The B–Cl π bond order in BCl from density matrices under an energy cap

BCl has a bond of 1.72 Å, with z pointing from B to Cl. Ĥ is the Coulomb Hamiltonian of 10 electrons (12 more are frozen) in 8 orbitals: 5σ² 6σ² 2π⁴ 7σ² of Hartree–Fock (RHF) in cc-pVTZ, and the 3 virtual combinations closest to the STO-3G space. Its rounded integrals define a finite-basis problem, not the continuum one. Energies are in mEh, with totals counted from E(RHF) = −484.156 Eh. The Fock levels are 5σ −1159 (86% on Cl), 6σ −668 (70% on Cl), 2π −523 (93% on Cl), 7σ −380 (89% on B), 3π 171 (93% on B) and 8σ 455 (67% on B). Percentages are uncertified weights of orbitals on atoms and, below, of vectors in excitations i → a of the RHF determinant (only the largest are listed).

ψ is the lowest of 328 ¹A₁ states (in C₂v), and A is the B–Cl π bond order, ½(u†v + v†u) summed over spin, for their atomic p_x orbitals u and v. Operators are projected on these states. Atomic orbitals are the valence STO-3G functions, projected on the active orbitals and Löwdin-orthogonalized. Enclose ⟨A⟩ in ψ by semidefinite programs over the 352 elements of the one- and two-electron density matrices, given the electron number N, the spin S and an upper bound U on the energy. Bounds are rounded outwards. Widths are taken from the printed bounds; other table entries, intermediate steps and diagnostics use unrounded values.

The one-electron matrix of A has the rounded eigenvalues −0.5, 0 (×6), 0.5. Filling the unrounded ones from either end with 5 pairs gives A₋ = −1 ≤ A ≤ A₊ = 1. Every state has ⟨O†O⟩ ≥ 0 for O ~ aa (D), a†a† (Q) and a†a (G), and ⟨O†O + OO†⟩ ≥ 0 for aaa (T1) and a†aa (T2). For O ~ a†a that keep its spin and spatial symmetry, the eigenstate ψ also obeys 8 Brillouin equations ⟨[Ĥ, O]⟩ = 0 (B) and, being the lowest, stability, ⟨[O†, [Ĥ, O]]⟩ ≥ 0 (St). So ⟨A⟩ lies between the extremes of A over all density matrices that pass these tests and have ⟨Ĥ⟩ ≤ U; no gap is needed. With U = −50.08, from full CI, verified dual solutions give these intervals, whose widths are in units of 0.0195, the distance from RHF's 0.5244 to the uncertified true 0.5439:
conditions | largest block | seconds | energy ≥ | ⟨A⟩ | width
D and occupations ≤ 2 | 16 | 0.13 | −3802 | [A₋, A₊] | 100
DQ | 16 | 0.21 | −162 | [−0.05, 0.94] | 51
DQG | 24 | 0.44 | −53.3 | [0.43, 0.64] | 11
DQG + B | 24 | 0.44 | −53.3 | [0.502, 0.578] | 3.9
DQG + T1 + T2 | 160 | 7.1 | −50.166 | [0.527, 0.560] | 1.7
DQG + T1 + T2 + B | 160 | 6.9 | −50.166 | [0.538, 0.550] | 0.62

B removes 64% of the DQG width. It cannot raise the energy bound, since the relaxed set is closed under orbital rotations. T1 and T2 take the distance from that bound to U from 3.22 to 0.086, for which a square-root law predicts a width of 0.21×√(0.086/3.22) ≈ 0.034; it is 0.033. Keeping occupations between 0 and 2, DQG + B gives [0.47, 0.60] without D, [0.43, 0.62] without Q and [0.08, 0.80] without G.

On states of this N and S, with the squares O†O sorted by O's spin, the DQG certificates read, with rounded multipliers, A − 0.43 ⪰ 0.0172(U − Ĥ) + squares, whose mean in ψ includes 28% from singlet G, 28% from triplet Q and 20% from singlet Q; and 0.64 − A ⪰ 0.0139(U − Ĥ) + squares, whose mean in ψ includes 43% from singlet G, 25% from triplet Q and 16% from singlet Q. DQG's extreme one-electron density matrices (uncertified) differ most in:
element | of A | at the minimum | in ψ | at the maximum
2π–3π | 0.426 | −0.078 | 0.041 | 0.161
6σ–8σ | 0 | 0.027 | 0.013 | −0.002
7σ–8σ | 0 | 0.021 | 0.032 | 0.047
2π (one orbital) | 0.262 | 1.989 | 1.990 | 1.972
The minimum has |⟨[Ĥ, O]⟩| = 100 for the rotation of 2π into 3π, and a violated doublet T2 condition, led by a†(3π) a(3π) a(3π). The maximum has |⟨[Ĥ, O]⟩| = 100 for the rotation of 2π into 3π, and a violated doublet T2 condition, led by a†(3π) a(3π) a(3π).

Looser caps give these intervals, beside the extremes over genuine states under the same cap:
cap U | all ¹A₁ states (uncertified) | DQG | DQG + B | DQG + B + St
none | – | [A₋, A₊] | [−0.79, 0.86] | [−0.47, 0.82]
0 (RHF) | [0.08, 0.85] | [0.06, 0.86] | [0.33, 0.66] | [0.35, 0.66]
−47.6 (CISD) | [0.45, 0.63] | [0.40, 0.67] | [0.48, 0.59] | [0.48, 0.59]
−50.08 (full CI) | [0.538, 0.549] | [0.43, 0.64] | [0.502, 0.578] | [0.502, 0.578]

Under the RHF and CISD caps, DQG + B gives a narrower interval than perfect knowledge of which density matrices belong to states would. With no cap, B and St leave 64% of DQG's interval, and B alone 82%. The RHF value, 0.5244, is first excluded by DQG + T1 + T2, and DQG + T1 + T2 + B proves that correlation in this space raises ⟨A⟩ by 0.013 to 0.026.